Three protons and six neutrons in the 0f7/2 shell with J = 0 and J = 1 pairing: bounds on the lowest I = 23/2, T = 3/2 level

Three protons and six neutrons occupy one j = 7/2 orbit, a finite basis of 16 states, as in the simplest model of ⁴⁹V on a ⁴⁰Ca core. In MeV,
H = −n₀ − 0.5 n₁,
where n_J counts the pairs of angular momentum J = 0, …, 7 (isospin 1 for even J, 0 for odd). Bound E, the lowest of the three levels with total spin I = 23/2 and isospin T = 3/2.

Bounds are rounded outwards (lower ones down, upper ones up), and the certificate's collected terms down. Gaps and percentages come from the printed numbers.

⟨H⟩ depends only on the mean n_J ≥ 0, so minimizing it under any conditions that every state obeys bounds E from below. There are 9·8/2 = 36 pairs, so E ≥ 36·(−1) = −36. Written as a sum over pairs, T² fixes Y = n₀ + n₂ + n₄ + n₆ at T(T + 1)/2 + 3·9·7/8 = 51/2. Likewise I² fixes X = 2 n₁ + 6 n₂ + 12 n₃ + 20 n₄ + 30 n₅ + 42 n₆ + 56 n₇ at I(I + 1) + 9·7·j(j + 1) = 575/4 + 3969/4 = 1136. These sum rules give −12.46, at n₀ = 523/42, n₆ = 274/21 and n₇ = 21/2.

The square of the rank-k multipole operator (k = 2, …, 7) can't be negative. Recoupled into pairs, it is G_k = 9 + 2 Σ R_k(J) n_J ≥ 0, with R_k(J) = −8(−1)^J{7/2 7/2 J; 7/2 7/2 k} (a 6j symbol). The isovector one (k ≥ 1) is G′_k = 27 + 2 (Σ_(J even) − 3 Σ_(J odd)) R_k(J) n_J ≥ 0. The seven holes form pairs too. In a channel of w = 2J + 1 (singlet) or 3(2J + 1) (triplet) states, reordering the operators counts h_J = n_J + w(1 − 2·9/16) ≥ 0 of them, so n₀ ≥ 3/8, n₁ ≥ 3/8, n₂ ≥ 15/8, n₃ ≥ 7/8, n₄ ≥ 27/8, n₅ ≥ 11/8, n₆ ≥ 39/8 and n₇ ≥ 15/8. The SO(5) quasi-spin Casimir gives n₀ = [(9 − v)(13 − v)/4 + t(t + 1) − 15/4]/8 at seniority v and reduced isospin t. State counting allows (v, t) = (5, 3/2) and (5, 1/2), with n₀ = 1 and 5/8, so 5/8 ≤ n₀ ≤ 1.

Of these 23 inequalities the minimum violates twelve. Each step imposes the violated one that raises the bound most. Only the closest runners-up are named, and bounds come from the unrounded minima.
1. Imposing n₀ ≤ 1 gives E ≥ −5.46, at n₀ = 1, n₁ = 481/54, n₆ = 49/2 and n₇ = 43/27. In its place, G₅ (which was −19) would give −6.70, G₃ (which was −25) would give −7.05 and G′₃ (which was −25) would give −9.34.
2. G₃ = 9 − (462 n₀ + 286 n₁ + 22 n₂ − 186 n₃ − 202 n₄ + 6 n₅ + 238 n₆ − 98 n₇)/231 is −28.6 there. Imposing G₃ ≥ 0 gives E ≥ −3.20, at n₀ = 1, n₁ ≈ 4.40, n₄ ≈ 11.07, n₆ ≈ 13.43 and n₇ ≈ 6.10. In its place, G′₇ (which was −17) would give −3.57, G′₂ (which was −35) would give −3.97 and n₄ ≥ 27/8 would give −4.77.
3. G′₂ = 27 + (210 n₀ − 510 n₁ + 98 n₂ − 30 n₃ − 70 n₄ + 330 n₅ − 70 n₆ − 294 n₇)/105 is −25.8 there. Imposing G′₂ ≥ 0 gives E ≥ −2.40, at n₀ = 1, n₁ ≈ 2.78, n₄ ≈ 10.56, n₅ ≈ 3.78, n₆ ≈ 13.94 and n₇ = 307/78. In its place, G₅ (which was −6.4) would give −2.61.
4. G₅ = 9 − (6006 n₀ + 286 n₁ − 3146 n₂ + 78 n₃ + 2678 n₄ − 2178 n₅ + 742 n₆ − 98 n₇)/3003 is −3.26 there. Imposing G₅ ≥ 0 gives E ≥ −2.19, at n₀ = 1, n₁ ≈ 2.37, n₂ ≈ 2.08, n₄ ≈ 9.01, n₅ ≈ 3.08, n₆ ≈ 13.41 and n₇ ≈ 5.06. In its place, n₂ ≥ 15/8 would give −2.21.
5. Imposing n₃ ≥ 7/8 gives E ≥ −2.05, at n₀ = 1, n₁ ≈ 2.09, n₂ ≈ 2.08, n₃ = 7/8, n₄ ≈ 8.49, n₅ ≈ 2.61, n₆ ≈ 13.93 and n₇ ≈ 4.92.
Now all 23 hold. For a certificate, subtract the conditions with rounded multipliers, collect terms, and give all 36 pairs the lowest coefficient:
H ≥ H − 0.6333 (1 − n₀) − 0.08594 G₃ − 0.02344 G′₂ − 0.06384 G₅ − 0.1571 h₃ − 0.1708 (Y − 51/2) − 0.00557 (X − 1136)
≥ 8.2061 − 0.2849 n₀ − 0.2849 n₁ − 0.2848 n₂ − 0.2848 n₃ − 0.2848 n₄ − 0.2849 n₅ − 0.2848 n₆ − 0.2849 n₇
≥ 8.2061 − 36·0.2849 ≥ −2.06. The unrounded certificate, which isn't printed, proves the stronger −2.05.
Leaving out one group at a time, the linear program falls to −2.96 without the odd-rank G_k, to −2.70 without seniority, to −2.22 without the G′_k and to −2.19 without the hole pairs, and can spare the even-rank G_k.

Trial states in this sector bound E from above. One of greatest G₂, with n_J ≈ 0.84, 0.72, 4.10, 1.52, 7.34, 2.82, 13.22, 5.45, gives E ≤ −1.19. The best I = 23/2, T = 3/2 vector in 5 determinants (10 ms), with n_J ≈ 0.99, 0.67, 3.71, 1.66, 7.40, 2.91, 13.40, 5.26, gives E ≤ −1.32. The best vector's excess of 0.74 MeV over −2.06 comes from the certificate's terms (multiplier times value in the unrounded state), led by 0.02344·9.27 for G′₂ (29%), 0.06384·3.17 for G₅ (27%), 0.08594·2.00 for G₃ (23%) and 0.1571·0.789 for h₃ (17%). The other 4% is rounding and smaller terms.

For O of the form a†a†a† (T1) or a†a†a (T2), the three-body terms of O†O + OO† ≥ 0 cancel, which leaves 37 matrix conditions on the n_J, of size ≤ 8. Step 5 violates 15, above all T2 at rank 3/2 and isospin 1/2. That one implies −80 n₀ − 89 n₁ + 109 n₂ + 56 n₃ − 20 n₄ + 113 n₅ − 26 n₆ − 19 n₇ ≥ 0, where step 5 has −321, and this cut alone gives −1.73. With all 37, a minimum (uncertified) has n_J ≈ 1.00, 0.99, 3.66, 1.22, 7.67, 2.83, 13.17, 5.46.
conditions | E ≥ | gap | time
sum rules | −12.46 | 1114% | <1 ms
linear program | −2.05 | 73% | 2 ms
+ T1 | −1.74 | 42% | 30 ms
+ T2 | −1.50 | 18% | 70 ms
Gaps to the upper bound are shares of the 1 MeV spread of the pair energies. So −1.50 ≤ E ≤ −1.32 MeV, with the lower bound from the T2 row, whose own certificate isn't printed.

Nearby spins have these numbers of levels, two lower bounds and upper bound.
I | levels | linear program | + T1, T2 | E ≤
13/2 | 12 | −2.90 | −2.39 | −2.03
15/2 | 11 | −3.05 | −2.57 | −2.42
17/2 | 8 | −2.72 | −2.21 | −1.93
19/2 | 6 | −2.61 | −2.10 | −1.83
21/2 | 4 | −2.18 | −1.63 | −1.42
23/2 | 3 | −2.05 | −1.50 | −1.32
25/2 | 1 | −1.64 | −1.09 | −0.97
27/2 | 1 | −1.48 | −0.94 | −0.81
A further trial vector, of unrestricted spin, puts the lowest T = 3/2 level at or below −3.09. Run on all 14 possible spins, listed or not, the linear program leaves I ≤ 11/2 for it, the least bound among the rest being −3.05 at I = 15/2. Adding T1 and T2 proves that I = 7/2, the least bound among the rest being −2.91 at I = 3/2.